Quantum Max Cut on an open chain of 12

On 12 qubits, hᵢⱼ = (1 − SWAPᵢⱼ)/2 projects on a singlet. Bound the top eigenvalue λ of Σ hᵢⱼ over the 11 edges 1–2, 2–3, 3–4, 4–5, 5–6, 6–7, 7–8, 8–9, 9–10, 10–11, 11–12.

Bounds are rounded outwards (lower ones down, upper ones up). Percentages come from the printed bounds, and the share of λ that the matching achieves is rounded down.

Any state's score bounds λ from below. A maximum cut, {1,3,5,7,9,11} | {2,4,6,8,10,12}, takes every edge, and scores 11/2 as a product state. Singlets on the matching 1–2, 3–4, 5–6, 7–8, 9–10, 11–12 leave 1/4 on the other edges, and score 6 + 5/4 = 7.25.

From above, a star of d edges has Σh ≤ (d+1)/2, so the positive parts of 2⟨h⟩ − 1 form a fractional matching. Its dual, yᵢ + yⱼ ≥ 1 with y = 1 on {1,3,5,7,9,11} (0 elsewhere), gives λ ≤ (11 + 6)/2 = 8.5.

Squares of Hermitian operators are nonnegative, and expand by h² = h and {hᵢⱼ, hᵢₖ} = (hᵢⱼ + hᵢₖ − hⱼₖ)/2. Images are under (1 12)(2 11)(3 10)(4 9)(5 8)(6 7).
  (3 − 2(h₁,₂ + h₂,₃))² = 9 − 6(h₁,₂ + h₂,₃) − 2h₁,₃, weight 6, 2 images
  (4 − 3h₃,₄ − 2h₄,₅)² = 16 − 12h₃,₄ − 9h₄,₅ − 3h₃,₅, weight 3, 2 images
  (4 − 2h₄,₅ − 3h₅,₆)² = 16 − 9h₄,₅ − 12h₅,₆ − 3h₄,₆, weight 1, 2 images
  (4 − 3h₅,₆ − 2h₆,₇)² = 16 − 12h₅,₆ − 9h₆,₇ − 3h₅,₇, weight 2, 2 images
The weighted sum is ≥ 0, with constant 2×6×9 + 2×3×16 + 2×16 + 2×2×16 = 300. Dropping non-edges, each coefficient of −h should reach 36:
  1–2, 11–12: 6×6 = 36
  2–3, 10–11: 6×6 = 36
  3–4, 9–10: 3×12 = 36
  4–5, 8–9: 3×9 + 9 = 36
  5–6, 7–8: 12 + 2×12 = 36
  6–7: 2×2×9 = 36
So λ ≤ 300/36 < 8.3334.

Diagonalization certifies 7.89209 ≤ λ ≤ 7.89210. Measured from the lower end, the stars are 7.7% off and these squares 5.6%. At level k of a hierarchy, a semidefinite program finds the best sum of squares of degree-k polynomials in Paulis or swaps:
  Pauli level 1 (36 moments): λ ≤ 11.0001, 39% off
  swap level 1 (801 moments, 0.3 s): λ ≤ 7.9535, 0.78% off
  Pauli level 2 (801 moments, 0.8 s): λ ≤ 7.89294, 0.011% off
  swap level 1 plus products of two edges (1515 moments, 2 s): λ ≤ 7.89213, <0.001% off

Uncertified ⟨h⟩ at swap level 1 (in brackets, the top eigenstate), for one edge of each symmetry class: 0.89 (0.91) on 1–2, 0.56 (0.54) on 2–3, 0.81 (0.82) on 3–4, 0.61 (0.58) on 4–5, 0.80 (0.80) on 5–6, 0.61 (0.59) on 6–7. The relaxation puts 4.005 on the 10 pairs within {1…5}, where a total spin ≥ 1/2 allows (5 − 1)(5 + 3)/8 = 4. That constraint with its symmetry images gives 7.9531, closing 1% of the gap.

Total spin 6 scores 0. For each lower total spin S, the top eigenvalue, and its bound from swap level 1 with ⟨hS²⟩ = S(S+1)⟨h⟩ imposed:
  S = 5, irrep [11,1], dimension 12 − 1 = 11: x/2 ≈ 1.966, where x⁴ − 8x³ + 20x² − 16x + 1 = 0; bound 2.073
  S = 4, irrep [10,2], dimension 66 − 12 = 54: 3.817; bound 4.113
  S = 3, irrep [9,3], dimension 220 − 66 = 154: 5.454; bound 5.853
  S = 2, irrep [8,4], dimension 495 − 220 = 275: 6.760; bound 7.119
  S = 1, irrep [7,5], dimension 792 − 495 = 297: 7.611; bound 7.817
  S = 0, irrep [6,6], dimension 924 − 792 = 132: 7.892; bound 7.953
Only S = 0 has a bound reaching λ.

By the printed squares alone, the matching achieves 7.25/8.3334 ≥ 86.9% of λ.